Ground state of 20 particles with the Coulomb repulsion 1/r in a hard-walled disc

20 identical classical particles are confined to the disc ρ ≤ 1 in 2 dimensions. Each of the 190 pairs adds v = 1/r, with r the straight-line distance. Enclose the lowest energy E₀ over all configurations.

Bounds, including the cost of any other n, are rounded outwards (lower ones down, upper ones up). Gaps come from the printed bounds.

The tangent in r² at r = 1.45 gives v ≥ 1.0344 − 0.16401r² (rounded outwards). All points lie in a ball of squared radius 1, so Σ_pairs r² ≤ 400, and E₀ ≥ 130.9. A regular 20-gon at ρ = 1 has the distances 0.313, 0.618, 0.908, 1.176, 1.414, 1.618, 1.782, 1.902, 1.975, 2. Unrounded, they give v = 3.19623, 1.61803, 1.10134, 0.850651, 0.707107, 0.618034, 0.561163, 0.525731, 0.506233, 0.500000, so E₀ ≤ 198.70.

The best of 600 numerical descents (no symmetry), with its particles grouped by ρ, and with distances and energies from the unrounded positions:
particles | ρ | azimuths φ (°) | nearest r | Σv within
3 | 0.386 | 79 199 319 | 0.61 to 0.62 | 4.493
17 | 1 | 0 21 42 63 85 106 127 148 169 190 212 233 254 275 296 317 339 | 0.36 to 0.37 | 136.080
Pairs between rows add 53.057. The total, verified and rounded up, gives E₀ ≤ 193.630.

Let K(x, x′) = Σ_m K_m(ρ, ρ′) cos m(φ − φ′). If each K_m is a positive semidefinite form in a few functions of ρ, then Σ_ij K, with i = j included, is a sum of squares. Subtracting it and sharing the one-body terms among the pairs gives E₀ ≥ 190 min [v − 2K(x, x′) + W(x) + W(x′)] with W = −K(x, x)/19. With functions adapted to the trial configuration above, a semidefinite program picks K at sampled positions, and the minimum is then bounded rigorously on small cells that cover all positions. Its dual, the relaxed optimum, is a pair distribution that no configuration need have. The table gives its (uncertified) particle count and mean ρ in zones cut midway between the rows above. Gaps are relative to 20a|v′(a)| = 54.6, with a = 0.366 the median nearest distance.
functions for m = 0, 1, … | relaxed optimum | lower bound | gap | seconds
3 2 1 1 1 | 0.02 at 0.32, 19.98 at 1 | 172.8 | 38% | 7.1
4 3 2 2 1 1 1 | 1.01 at ≈0, 18.99 at 1 | 183.86 | 18% | 7.2
5 4 3 3 3 2 2 1 1 1 1 | 2.1 at 0.31, 17.9 at 1 | 192.11 | 2.8% | 6.1
7 6 5 5 4 4 3 3 3 2 2 2 1 1 1 1 | 3 at 0.39, 17 at 1 | 193.606 | 0.044% | 8.8
9 8 7 7 7 6 6 5 5 4 4 3 3 3 2 2 2 2 1 1 1 1 1 | 3 at 0.39, 17 at 1 | 193.606 | 0.044% | 7.6

A harmonic costs nothing on a thin ring where its own sum vanishes. On the trial's largest row, the unrounded angles give Σ_ij cos m(φ − φ′) = 0, 0, 0.02, 0, 1×10⁻⁸, 0.0001, 0, 3×10⁻⁶, 1×10⁻⁶, 0, 0.0009, 3×10⁻⁸, 0, 0.36 for m = 1 to 14. Most of the best kernel's gap of 0.024 is lost in passing from sampled positions to whole cells.

The number n of particles with ρ < 0.6875 is 3 in the trial and 3 in the best kernel's relaxed optimum. Once n is fixed, pairs with two, one or no particles there can have separate minima. For n = 3 a new kernel gives 3 × 1.000009 + 51 × 1.023012 + 136 × 1.017911 ≥ 193.609. One more kernel is made for n = 0 to 2 together and one for n = 4 to 20 together (21 s in all), and each n takes the best bound from any kernel, the earlier ones included:
n | E, at least
0 | 195.118
1 | 194.799
2 | 193.959
3 | 193.609
4 | 194.210
5 | 195.190
6 to 20 | 196.255
Every ground state thus has n = 3, and any other n costs at least 0.32 more. In all, 193.609 ≤ E₀ ≤ 193.630, a gap of 0.038% against the tangent's 115%.